An image state outside a dielectric in a parallel magnetic field

The image charge is 0.5, and its plane lies β = 1 behind the wall, so v = 0.125/(z + 1). In atomic units H = −½ d²/dz² + V on the continuum z > 0, with a hard wall at 0 and V = −v + 0.0008z², for B = 0.04 and an orbit centred on the wall. Enclose E, the second level.

Bounds are rounded outwards (lower ones down, upper ones up), and coefficients so as to lower each tangent and raise the parabola. Gaps and percentages come from the printed numbers.

Near 0, v ≈ 0.125 − 0.125z, and far out v ≈ 0.125/z − 0.125/z². Since V ≥ −0.125/z, the Coulomb level with one node, n = 2, gives E ≥ −0.125²/(2·2²) = −1/512. V is convex in 1/z, so it lies above its tangent at z = 6.7, 0.1056 − 0.5759/z. Hence E ≥ 0.1056 − 0.5759²/(2·2²) ≥ 0.0641. V is concave in z², so it lies below the parabola −0.01812 + 0.0008695z² that touches at z = 9. Its frequency is ω = √0.001739, so E ≤ −0.01812 + 3.5ω ≤ 0.12784.

Some values, each from the unrounded v:
z | z·v | V | tangent | parabola
0.2 | 0.0208 | −0.104 | −2.77 | −0.0181
0.8 | 0.0556 | −0.0689 | −0.614 | −0.0176
2 | 0.0833 | −0.0385 | −0.182 | −0.0146
4 | 0.100 | −0.0122 | −0.0384 | −0.00421
6 | 0.107 | 0.0109 | 0.00962 | 0.0132
8 | 0.111 | 0.0373 | 0.0336 | 0.0375
10 | 0.114 | 0.0686 | 0.0480 | 0.0688
20 | 0.119 | 0.314 | 0.0768 | 0.330
40 | 0.122 | 1.28 | 0.0912 | 1.37

Temple's E ≥ ⟨H⟩ − variance/(ρ − ⟨H⟩) needs a floor ρ under all but two levels. The tangent at z = 8.6, with n = 3, gives 0.1761 − 1.119²/(2·3²) ≥ 0.1065, which is below E. Counting nodes in a staircase below V gives ρ = 0.2014.

Lehmann's and Ritz's bounds from z (1 + αz)exp(−αz), with a geometric sequence of α chosen afresh in each row. The moments (uncertified) are Ritz's, and the variance is that of the mixture with the highest Temple bound. Gaps are relative to the last ⟨v⟩.
functions | first α | ratio | ⟨z⟩ | ⟨v⟩ | variance | lower | upper | gap/⟨v⟩ | seconds, given the α
2 | 0.33 | 1.3 | 9.51 | 0.0180 | 0.0034 | 0.084 | 0.139 | 3.0 | 0.01
3 | 0.46 | 1.2 | 8.18 | 0.0190 | 0.0011 | 0.112 | 0.126 | 0.77 | 0.02
4 | 0.5 | 1.2 | 8.44 | 0.0182 | 3.9e-4 | 0.1190 | 0.1237 | 0.26 | 0.02
6 | 0.4 | 1.2 | 8.32 | 0.0182 | 8.9e-5 | 0.12138 | 0.12229 | 0.050 | 0.1
9 | 0.5 | 1.2 | 8.26 | 0.0182 | 4.2e-5 | 0.12186 | 0.12203 | 0.0093 | 0.03
13 | 0.2 | 1.2 | 8.27 | 0.0182 | 7.5e-7 | 0.1219984 | 0.1220071 | 4.8e-4 | 0.05
18 | 0.2 | 1.2 | 8.27 | 0.0182 | 3.0e-7 | 0.1220030 | 0.1220066 | 2.0e-4 | 0.08

So 0.1220030 ≤ E ≤ 0.1220066. Half of the variance comes from z < 16 with two functions, and from z < 16 with 18. Relative to ⟨v⟩, the earlier lower bounds fall short of the best upper one by 681% (Coulomb) and 318% (tangent).

Varying β:
β | tangent | parabola | lower | upper
0.35 | 0.0626 | 0.127 | 0.118675 | 0.118683
0.7 | 0.0635 | 0.12747 | 0.120682 | 0.120691
1 | 0.0641 | 0.12784 | 0.122003 | 0.122007
1.4 | 0.0648 | 0.12831 | 0.123403 | 0.123413
2.8 | 0.0669 | 0.12968 | 0.126676 | 0.126688